The spin of three strongly repelling electrons on a seven-site cluster with 16 bonds

The seven sites have one orbital each, and the 16 bonds are 1–2–…–7, 1–3, 1–4, 1–5, 1–6, 1–7, 3–6, 3–7, 4–6, 4–7 and 5–7. The Hamiltonian is H = −t Σ hᵢⱼ + U Σ nᵢ↑nᵢ↓, where hᵢⱼ = Σσ (c†ᵢσ cⱼσ + h.c.) hops along a bond. Here t = −1, so energies are in units of |t|.

This finite Hubbard model holds three electrons, and E(S) is its lowest energy with total spin S. Which spin does the ground state have at large U, and from which U on can that be proved?

Each U that suffices for the proof is rounded up, as are bounds marked ≤, and any U up to which a trial state wins is rounded down. Ratios and percentages come from the printed numbers.

The one-electron levels are −1.88223, −1.47640, −1 (twice), −0.34422, 0.86424 and 4.83860. The fully polarized state fills the lowest three, for an energy of −4.3586 at any U. Let T be the hopping, P project on states with no doubly occupied site, and Q = 1 − P. At U = ∞ only PTP is left.

S | multiplets in P | in Q | lowest of T | lowest of PTP
1/2 | 70 | 42 | −5.2409 | −4.2146
3/2 | 35 | 0 | −4.3586 | −4.3586

The quartet wins at U = ∞, and since that state feels no repulsion, its energy E* ≈ −4.3586 is an upper bound at every U. For another spin, let γ be the height of PTP above E*, and κ the depth of T below E*, so that Q(H − E*)Q ≥ U − κ. With B = QTP, the Schur complement shows that this spin lies above E* once U > κ + ‖B(PTP − E*)⁻¹B†‖, and more crudely once U > κ + ‖B‖²/γ. For S = 1/2 the crude value is about 0.8823 + 22.10/0.1440. Keeping all of QHQ gives the exact U at which the spin passes E*. Each value is rounded up and verified (0.02 s in all), and covers every larger U.

S | κ | γ | ‖B‖² | U that suffices: crude | with the resolvent | with all of QHQ
1/2 | 0.8823 | 0.1440 | 22.10 | 155 | 13.7 | 9.7

So the ground state is a quartet for every U ≥ 9.7. The crude test asks for 16 times that, and the resolvent for 1.41 times. Trial states show where full polarization fails. Moving the top electron to the lowest orbital with its spin reversed gains 0.8822, and costs U times the double occupancy Σ⟨nᵢ↑⟩⟨nᵢ↓⟩ = 0.621×0.028 + 0.316×0.171 + 0.418×0.374 + 3×0.092×0.091 + 0.371×0.153 ≈ 0.310. A Gutzwiller factor g on the doubly occupied amplitudes trades one for the other.

g | ⟨T⟩ − E* ≤ | double occupancy ≤ | beats E* for U <
1 | −0.8822 | 0.30982 | 2.84
0.7 | −0.7645 | 0.18030 | 4.24
0.5 | −0.5236 | 0.10090 | 5.18
0.3 | −0.1308 | 0.03884 | 3.36
0.2 | 0.1209 | 0.01764 | never

The best state with one reversed spin beats E* up to U = 9.69. The threshold for full polarization therefore lies between 9.69 and 9.7. The table's best Gutzwiller state gets to 53% of the latter. Uncertified values of E(S) − E*, for the spins that depend on U, are:

U | S = 1/2
0.5 | −0.741
1 | −0.624
2 | −0.448
5 | −0.168
10 | 0.007
20 | 0.120

Other electron numbers N < 7 go the same way.

N | E* | other S | κ | γ | ‖B‖² | U with the resolvent | with all of QHQ
2 | −3.3586 (S = 1) | 0 | 0.4059 | 0.0668 | 19.81 | 13.5 | 9.7
4 | −5.3586 (S = 2) | 0 | 1.3587 | 0.3750 | 26.59 | 10.4 | 5.77
4 | the same | 1 | 0.8823 | 0.2187 | 22.62 | 12.4 | 8.41
5 | −5.7028 (S = 5/2) | 1/2 | 2.0145 | 0.4670 | 27.08 | 13.6 | 8.52
5 | the same | 3/2 | 1.5381 | 0.2222 | 21.54 | 18.2 | 14.2
6 | −4.8386 (S = 3) | 0 | 3.8787 | 1.4435 | 28.75 | 14 | 8.02
6 | the same | 1 | 3.8787 | 0.5626 | 26.09 | 21.7 | 16.2
6 | the same | 2 | 2.7465 | 0.0754 | 19.07 | 58.6 | 54.5